A ground-state bootstrap for a spin-½ chain with XYY, YYX, XZ, ZX and ZZ terms

Each site n ∈ ℤ has a spin ½, with Pauli matrices Xₙ, Yₙ, Zₙ, and

H = Σₙ [−XₙYₙ₊₁Yₙ₊₂ − YₙYₙ₊₁Xₙ₊₂ + 0.5 (XₙZₙ₊₁ + ZₙXₙ₊₁) + ZₙZₙ₊₁].

Without a trial state, bound ⟨XₙZₙ₊₁⟩ and the energy per site, e, in every translation-invariant ground state.

Bounds are rounded outwards (lower ones down, upper ones up). Widths and percentages come from the printed bounds.

A ground state is stationary and no local operator A can lower its energy, so ⟨[H, A]⟩ = 0 and ⟨A†[H, A]⟩ ≥ 0. Here

[H, Xₙ] = 2i(0.5Xₙ₋₁Yₙ + Zₙ₋₁Yₙ + 0.5YₙXₙ₊₁ + YₙZₙ₊₁ + Xₙ₋₂Yₙ₋₁Zₙ + Xₙ₋₁ZₙYₙ₊₁ + Yₙ₋₁ZₙXₙ₊₁ + ZₙYₙ₊₁Xₙ₊₂),
[H, Yₙ] = 2i(−0.5Xₙ₋₁Xₙ − Zₙ₋₁Xₙ + 0.5Zₙ₋₁Zₙ − 0.5XₙXₙ₊₁ − XₙZₙ₊₁ + 0.5ZₙZₙ₊₁ − Yₙ₋₂Yₙ₋₁Zₙ − ZₙYₙ₊₁Yₙ₊₂),
[H, Zₙ] = 2i(−0.5Zₙ₋₁Yₙ − 0.5YₙZₙ₊₁ − Xₙ₋₂Yₙ₋₁Xₙ + Yₙ₋₂Yₙ₋₁Yₙ − Xₙ₋₁XₙYₙ₊₁ − Yₙ₋₁XₙXₙ₊₁ − XₙYₙ₊₁Xₙ₊₂ + YₙYₙ₊₁Yₙ₊₂).

A semidefinite program over locally translation-invariant density matrices on four spins gives only ⟨XₙZₙ₊₁⟩ ≥ −0.708. Each line adds one equation, or the real part of one inequality, rescaled and with its strings translated to the origin. It was picked for its gain and brevity, from up to 12 violated ones tried at that step. Its value at the previous optimum and the program's new bound follow.
- A = Y₂ + iZ₁X₂: ⟨X₁Z₂ + 2Z₁X₂ + 4Z₁Z₂ + Z₁X₃ + 2Z₁Z₃ − 2X₁Y₂Y₃ − 2Y₁X₂Y₃ − 4Y₁Y₂X₃⟩ ≤ −2 (was −0.71), and now ⟨XₙZₙ₊₁⟩ ≥ −0.702.
- A = Y₁: ⟨X₁X₂ + X₁Z₂ + Z₁X₂ − Z₁Z₂ + Y₁Y₂Z₃ + Z₁Y₂Y₃⟩ = 0 (was −0.97), and now ⟨XₙZₙ₊₁⟩ ≥ −0.689.
- A = X₁Y₂: ⟨X₁ − 2X₁Z₂ − 2Z₁X₃ + X₁X₂X₃ + 2X₁X₂Z₃ − X₁Y₂Y₃ − X₁Z₂Z₃ − 2Z₁Y₂Y₃ − 2X₁Y₂Z₃Y₄ + 2X₁Z₂Y₃Y₄⟩ = 0 (was 1.64), and now ⟨XₙZₙ₊₁⟩ ≥ −0.672.
- A = Y₁X₂: ⟨X₁ − 2Z₁X₂ − 2X₁Z₃ + X₁X₂X₃ − Y₁Y₂X₃ − 2Y₁Y₂Z₃ + 2Z₁X₂X₃ − Z₁Z₂X₃ + 2Y₁Y₂Z₃X₄ − 2Y₁Z₂Y₃X₄⟩ = 0 (was 0.80), and now ⟨XₙZₙ₊₁⟩ ≥ −0.668.

Starting afresh from ⟨XₙZₙ₊₁⟩ ≤ 0.708:
- A = Y₁ + iX₁Z₂: ⟨2X₁Z₂ + Z₁X₂ + 4Z₁Z₂ + X₁Z₃ + 2Z₁Z₃ − 4X₁Y₂Y₃ − 2Y₁X₂Y₃ − 2Y₁Y₂X₃⟩ ≤ −2 (was 1.41), and now ⟨XₙZₙ₊₁⟩ ≤ 0.647.
- A = X₁Y₂: ⟨X₁ − 2X₁Z₂ − 2Z₁X₃ + X₁X₂X₃ + 2X₁X₂Z₃ − X₁Y₂Y₃ − X₁Z₂Z₃ − 2Z₁Y₂Y₃ − 2X₁Y₂Z₃Y₄ + 2X₁Z₂Y₃Y₄⟩ = 0 (was −4.03), and now ⟨XₙZₙ₊₁⟩ ≤ 0.552.
- A = Y₁X₂: ⟨X₁ − 2Z₁X₂ − 2X₁Z₃ + X₁X₂X₃ − Y₁Y₂X₃ − 2Y₁Y₂Z₃ + 2Z₁X₂X₃ − Z₁Z₂X₃ + 2Y₁Y₂Z₃X₄ − 2Y₁Z₂Y₃X₄⟩ = 0 (was 1.21), and now ⟨XₙZₙ₊₁⟩ ≤ 0.539.
- A = Y₁: ⟨X₁X₂ + X₁Z₂ + Z₁X₂ − Z₁Z₂ + Y₁Y₂Z₃ + Z₁Y₂Y₃⟩ = 0 (was 0.44), and now ⟨XₙZₙ₊₁⟩ ≤ 0.520.

Starting afresh from e ≤ 2.010:
- A = 3X₂ − iZ₁Y₂: ⟨5X₁Z₂ + 6Z₁X₂ + 20Z₁Z₂ + 3Z₁X₃ + 6Z₁Z₃ + 12X₁X₂X₃ − 22X₁Y₂Y₃ − 6Y₁X₂Y₃ − 20Y₁Y₂X₃⟩ ≤ −6 (was 50.86), and now e ≤ 0.315.
- A = Z₁ − Z₂: ⟨X₁Z₂ + Z₁X₂ − 4X₁X₂X₃ − 6X₁Y₂Y₃ + 4Y₁X₂Y₃ − 6Y₁Y₂X₃⟩ ≤ 0 (was 5.43), and now e ≤ 0.200.
- A = 3Y₁ + iX₁Z₂: ⟨10X₁Z₂ + 9Z₁X₂ + 20Z₁Z₂ + 3X₁Z₃ + 6Z₁Z₃ − 12X₁Y₂Y₃ − 6Y₁X₂Y₃ − 10Y₁Y₂X₃⟩ ≤ −6 (was 8.93), and now e ≤ 0.033.

The state may be averaged over complex conjugation and over the Pauli strings that commute with H, which settles many equations. With the remaining ones that fit the window (for single strings A within it), and the inequalities of all A on k adjacent spins, the bounds are as follows. Widths are those of e, relative to the estimate |e| ≈ 1.79969 from the trial state below.

spins | k | equations | ⟨XₙZₙ₊₁⟩ | e | width / |e| | time
3 | 1 | 1 | −0.708 to 0.703 | −3.120 to 0.001 | 173% | 0.04 s
4 | 2 | 5 | −0.594 to 0.364 | −1.994 to −0.420 | 87% | 0.09 s
5 | 3 | 22 | −0.442 to 0.078 | −1.9860 to −1.089 | 50% | 2 s
6 | 3 | 94 | −0.398 to 0.003 | −1.9860 to −1.127 | 48% | 26 s

A matrix-product state of bond dimension 32 has ⟨XₙZₙ₊₁⟩ = −0.3238 and proves e ≤ −1.79969. On five spins:

conditions | ⟨XₙZₙ₊₁⟩
equations only | −0.615 to 0.611
equations, k = 1 | −0.612 to 0.546
equations, k = 2 | −0.539 to 0.311
equations, k = 3 | −0.442 to 0.078
e ≤ −1.79969 only | −0.516 to 0.125
equations, k = 3, e ≤ −1.79969 | −0.388 to −0.107

On five spins positivity alone gives e ≥ −1.9869, and commutators raise that to −1.9860, closing about 0.5% of its gap to −1.79969. Without a trial state, the best bounds are −0.398 ≤ ⟨XₙZₙ₊₁⟩ ≤ 0.003 and −1.9860 ≤ e ≤ −1.127. They come from the first table's row for six spins. The programs' certificates are not printed.